Density-matrix bounds for H₂SiAsH as it twists about Si–As, (8e, 7o)

The model geometry is planar Cs, with these bond lengths in Å: Si–As 2.17; Si–H1 1.49; Si–H2 1.49; As–H3 1.53. Angles: H1–Si–As 122°, H2–Si–As 127°, H3–As–Si 89°. Dihedral: H1–Si–As–H3 180°. From there the two halves turn rigidly about Si–As, until the dihedral H1–Si–As–H3 is θ = 180°, 160°, 140°, 125°, 110°, 100° and 90°. At each point H is the Coulomb Hamiltonian of 8 electrons in the 7 natural orbitals of a singlet CASSCF/def2-SVP solution, with 21 inner orbitals kept full. This finite model is defined by its integrals in double precision, and its lower bounds say nothing about the continuum.

Orbitals at 180° (main atomic weights):
1: σ(Si–As); As 4s 68%, As 4p 16%
2: σ(Si–H2); H2 1s 47%, Si 3p 24%
3: σ(Si–As); As 4p 55%, Si 3p 24%
4: π(Si–As); As 4p 60%, Si 3p 39%
5: π*(Si–As); Si 3p 57%, As 4p 40%
6: σ*(Si–As, Si–H2); Si 3s 34%, As 4p 31%, H2 1s 16%
7: σ*(Si–As, Si–H2); Si 3p 45%, H2 1s 27%, non-valence 12%

E(θ) is H's lowest singlet eigenvalue, in millihartree (mEh) from −2524.470 hartree. The correlation energy will mean its depth below the restricted Hartree–Fock solution of H that is reached from Φ, the closed-shell determinant of these orbitals with most weight in that state. How do the lower bounds hold up along this path, and do MP2 or coupled cluster fall below them?

Energy bounds are rounded outwards (lower ones down, upper ones up), and MP2, CCSD and CCSD(T) energies towards E. The bounds' gaps, and the percentages that follow, come from the printed numbers.

⟨H⟩ is linear in the one- and two-electron density matrices (the moments), so its minimum under conditions that every state obeys is a lower bound, here certified in interval arithmetic. The minimizing moments are called the optimum. With annihilators a, occupations n = a†a and their total N, ⟨B†B⟩ ≥ 0 for any linear combination B of monomials aa (D), a†a† (Q) or a†a (G). For aaa (T1) or a†aa (T2), the three-electron terms cancel in ⟨B†B + BB†⟩ ≥ 0. The moments are spin-invariant, and obey the sum rules ⟨X(N − 8)⟩ = ⟨XS_z⟩ = 0 for X = 1 or a†a.

Full CI gives the trial state Ψ, which is numerically exact, so the gaps below are the lower bounds' own slack.
θ | natural occupations | weight of Φ | correlation energy | E ≤
180° | 1.99 1.98 1.97 1.91 0.09 0.04 0.02 | 0.93 | 57.9 | −58.351
160° | 1.99 1.98 1.97 1.91 0.10 0.04 0.02 | 0.93 | 58.1 | −54.435
140° | 2.00 1.98 1.97 1.90 0.10 0.04 0.02 | 0.92 | 58.3 | −42.960
125° | 2.00 1.98 1.97 1.89 0.11 0.04 0.02 | 0.92 | 58.4 | −29.884
110° | 2.00 1.98 1.97 1.89 0.11 0.04 0.02 | 0.92 | 57.5 | −13.659
100° | 2.00 1.98 1.97 1.90 0.10 0.04 0.02 | 0.92 | 55.2 | −1.656
90° | 2.00 1.98 1.97 1.96 0.04 0.03 0.01 | 0.96 | 46.2 | 8.538

Lower bounds, with each gap as a share of the correlation energy:
θ | DQ | DQG | DQG+T1 | DQG+T1+T2
180° | −179.3 (209%) | −65.09 (12%) | −60.62 (3.9%) | −58.548 (0.34%)
160° | −175.6 (209%) | −61.22 (12%) | −56.72 (3.9%) | −54.632 (0.34%)
140° | −164.3 (208%) | −49.85 (12%) | −45.29 (4.0%) | −43.156 (0.34%)
125° | −150.9 (207%) | −36.85 (12%) | −32.25 (4.1%) | −30.078 (0.33%)
110° | −133.5 (208%) | −20.60 (12%) | −16.03 (4.1%) | −13.849 (0.33%)
100° | −119.6 (214%) | −8.27 (12%) | −3.91 (4.1%) | −1.836 (0.33%)
90° | −85.3 (203%) | 5.19 (7.2%) | 7.348 (2.6%) | 8.477 (0.13%)
mean seconds | 0.1 | 0.3 | 0.6 | 5.0

Next is the DQG optimum, uncertified. An eigenvalue is the least value of a condition's mean square over B with coefficients of norm 1 (– if above −10⁻⁵).
θ | DQG gap | largest difference from Ψ's occupations | T1 eigenvalue | T2 eigenvalue | gap closed by T1
180° | 6.739 | 0.015 | −0.0079 | −0.0097 | 66%
160° | 6.785 | 0.015 | −0.0080 | −0.0099 | 66%
140° | 6.89 | 0.016 | −0.0081 | −0.010 | 66%
125° | 6.966 | 0.017 | −0.0082 | −0.010 | 66%
110° | 6.941 | 0.017 | −0.0082 | −0.011 | 66%
100° | 6.614 | 0.017 | −0.0081 | −0.011 | 66%
90° | 3.348 | 0.0060 | −0.0051 | −0.0079 | 64%

At 180°, Ψ has the leading weights |2222000⟩ 0.928, |2220200⟩ 0.034, |2211110⟩ 0.012 (digits are occupations of that point's natural orbitals, in order). The DQG optimum violates T1, for example on orbitals 2 [σ(Si–H2)], 5 [π*(Si–As)] and 6, 7 [σ*(Si–As, Si–H2)]. Take B₁ = a₆↑a₅↑a₂↓ and B₂ = a₇↑a₅↑a₂↓ (braces are anticommutators).
rounded mean of | Ψ | DQG
{B₁†, B₁} = n₂↓n₅↑n₆↑ + (1−n₂↓)(1−n₅↑)(1−n₆↑) = 1 − n₂↓ − n₅↑ − n₆↑ + n₂↓n₅↑ + n₂↓n₆↑ + n₅↑n₆↑ | 0.0071 | 0.0050
{B₂†, B₂} = n₂↓n₅↑n₇↑ + (1−n₂↓)(1−n₅↑)(1−n₇↑) | 0.0051 | 0.0013
{B₁†, B₂} = [n₂↓n₅↑ − (1−n₂↓)(1−n₅↑)]a†₆↑a₇↑ = −(1 − n₂↓ − n₅↑)a†₆↑a₇↑ | 0.0050 | 0.0043
In the last column the cross term's size exceeds the Cauchy–Schwarz limit √(0.0050×0.0013) = 0.0025. For B = B₁ − B₂, ⟨B†B + BB†⟩ = 0.0050 + 0.0013 − 2×0.0043 = −0.0023, against 0.0022 in Ψ. Alone, this 2×2 block gives E ≥ −65.03, closing 0.9% of the gap.

That optimum also violates T2, for example on orbitals 3 [σ(Si–As)], 4 [π(Si–As)], 5 [π*(Si–As)] and 6 [σ*(Si–As, Si–H2)]. Take B₁ = a†₄↓a₅↑a₃↑ and B₂ = a†₅↓a₆↑a₅↑.
rounded mean of | Ψ | DQG
{B₁†, B₁} = n₃↑(1−n₄↓)n₅↑ + (1−n₃↑)n₄↓(1−n₅↑) = n₄↓ − n₃↑n₄↓ + n₃↑n₅↑ − n₄↓n₅↑ | 0.0420 | 0.0482
{B₂†, B₂} = n₅↑(1−n₅↓)n₆↑ + (1−n₅↑)n₅↓(1−n₆↑) | 0.0046 | 0.0013
{B₁†, B₂} = −[n₅↑ + (1−n₅↑)]a†₃↑a†₅↓a₆↑a₄↓ = −a†₃↑a†₅↓a₆↑a₄↓ | −0.0105 | −0.0124
In the last column the cross term's size exceeds the Cauchy–Schwarz limit √(0.0482×0.0013) = 0.0079. For B = B₁ + 3B₂, ⟨B†B + BB†⟩ = 0.0482 + 9×0.0013 − 6×0.0124 = −0.0145, against 0.0204 in Ψ. Alone, this 2×2 block gives E ≥ −65.05, closing 0.6% of the gap.

At 125°, where the DQG gap is largest in mEh, Ψ has the leading weights |2222000⟩ 0.919, |2220200⟩ 0.043, |2211110⟩ 0.011. The DQG optimum violates T1, for example on orbitals 2 [σ(Si–H2)], 5 [π*(Si–As)] and 6, 7 [σ*(Si–As, Si–H2)]. Take B₁ = a₆↑a₅↑a₂↓ and B₂ = a₇↑a₅↑a₂↓.
rounded mean of | Ψ | DQG
{B₁†, B₁} = n₂↓n₅↑n₆↑ + (1−n₂↓)(1−n₅↑)(1−n₆↑) = 1 − n₂↓ − n₅↑ − n₆↑ + n₂↓n₅↑ + n₂↓n₆↑ + n₅↑n₆↑ | 0.0070 | 0.0049
{B₂†, B₂} = n₂↓n₅↑n₇↑ + (1−n₂↓)(1−n₅↑)(1−n₇↑) | 0.0051 | 0.0014
{B₁†, B₂} = [n₂↓n₅↑ − (1−n₂↓)(1−n₅↑)]a†₆↑a₇↑ = −(1 − n₂↓ − n₅↑)a†₆↑a₇↑ | −0.0048 | −0.0041
In the last column the cross term's size exceeds the Cauchy–Schwarz limit √(0.0049×0.0014) = 0.0026. For B = B₁ + B₂, ⟨B†B + BB†⟩ = 0.0049 + 0.0014 − 2×0.0041 = −0.0019, against 0.0025 in Ψ. Alone, this 2×2 block gives E ≥ −36.80, closing 0.7% of the gap.

That optimum also violates T2, for example on orbitals 3 [σ(Si–As)], 4 [π(Si–As)], 5 [π*(Si–As)] and 6 [σ*(Si–As, Si–H2)]. Take B₁ = a†₄↓a₅↑a₃↑ and B₂ = a†₅↓a₆↑a₅↑.
rounded mean of | Ψ | DQG
{B₁†, B₁} = n₃↑(1−n₄↓)n₅↑ + (1−n₃↑)n₄↓(1−n₅↑) = n₄↓ − n₃↑n₄↓ + n₃↑n₅↑ − n₄↓n₅↑ | 0.0511 | 0.0580
{B₂†, B₂} = n₅↑(1−n₅↓)n₆↑ + (1−n₅↑)n₅↓(1−n₆↑) | 0.0045 | 0.0020
{B₁†, B₂} = −[n₅↑ + (1−n₅↑)]a†₃↑a†₅↓a₆↑a₄↓ = −a†₃↑a†₅↓a₆↑a₄↓ | −0.0109 | −0.0136
In the last column the cross term's size exceeds the Cauchy–Schwarz limit √(0.0580×0.0020) = 0.0108. For B = B₁ + 4B₂, ⟨B†B + BB†⟩ = 0.0580 + 16×0.0020 − 8×0.0136 = −0.0188, against 0.0359 in Ψ. Alone, this 2×2 block gives E ≥ −36.83, closing 0.3% of the gap.

At 90°, Ψ has the leading weights |2222000⟩ 0.957, |2220200⟩ 0.012, |2211110⟩ 0.0071. The DQG optimum violates T1, for example on orbitals 2 [σ(Si–H2)], 3 [nonbonding], 4 [mixed], 5 [σ*(Si–As)], 6 [σ*(Si–H2)] and 7 [partly outer]. Take B₁ = a₆↓a₅↑a₃↑, B₂ = a₇↓a₅↑a₂↑ and B₃ = a₅↓a₅↑a₄↑.
rounded mean of | Ψ | DQG
{B₁†, B₁} = n₃↑n₅↑n₆↓ + (1−n₃↑)(1−n₅↑)(1−n₆↓) = 1 − n₃↑ − n₅↑ − n₆↓ + n₃↑n₅↑ + n₃↑n₆↓ + n₅↑n₆↓ | 0.0081 | 0.0084
{B₂†, B₂} = n₂↑n₅↑n₇↓ + (1−n₂↑)(1−n₅↑)(1−n₇↓) | 0.0049 | 0.0044
{B₃†, B₃} = n₄↑n₅↑n₅↓ + (1−n₄↑)(1−n₅↑)(1−n₅↓) | 0.0042 | 0.0022
{B₁†, B₂} = [n₅↑ + (1−n₅↑)]a†₃↑a†₆↓a₇↓a₂↑ = a†₃↑a†₆↓a₇↓a₂↑ | 0.0025 | 0.0022
{B₁†, B₃} = [n₅↑ + (1−n₅↑)]a†₃↑a†₆↓a₅↓a₄↑ = a†₃↑a†₆↓a₅↓a₄↑ | 0.0035 | 0.0045
{B₂†, B₃} = [n₅↑ + (1−n₅↑)]a†₂↑a†₇↓a₅↓a₄↑ = a†₂↑a†₇↓a₅↓a₄↑ | −0.0010 | −0.0012
For B = B₁ − B₂ − 2B₃, the last column gives ⟨B†B + BB†⟩ = 0.0084 + 0.0044 + 4×0.0022 − 2×0.0022 − 4×0.0045 − 4×0.0012 = −0.0056, against 0.0068 in Ψ. Alone, this 3×3 block, the better of two tried, gives E ≥ 5.23, closing 1.2% of the gap.

MP2, CCSD (iterated from the CISD amplitudes) and CCSD(T) are floating-point values for the same H, on the restricted Hartree–Fock solution that Φ relaxes to.
θ | HOMO–LUMO gap (hartree) | MP2 | CCSD | CCSD(T)
180° | 0.39 | −41.5 | −57.70 | −58.08
160° | 0.38 | −37.4 | −53.77 | −54.16
140° | 0.37 | −25.4 | −42.23 | −42.66
125° | 0.35 | −11.7 | −29.05 | −29.57
110° | 0.34 | 4.9 | −12.64 | −13.31
100° | 0.34 | 16.0 | −0.56 | −1.30
90° | 0.49 | 20.9 | 9.01 | 8.692
All the values shown lie above the upper bounds, and so above E.

One point's lower bound and another's upper bound enclose E(90°) − E(180°), which the trial energies put at 66.889.
conditions | at least | at most | width over that
DQG | 5.19 − (−58.351) = 63.541 | 8.538 − (−65.09) = 73.628 | 15%
DQG+T1 | 7.348 − (−58.351) = 65.699 | 8.538 − (−60.62) = 69.158 | 5.2%
DQG+T1+T2 | 8.477 − (−58.351) = 66.828 | 8.538 − (−58.548) = 67.086 | 0.39%
DQG+T1 proves that 180° is the lowest of these points in this orbital space, whereas DQG cannot rule out 160°.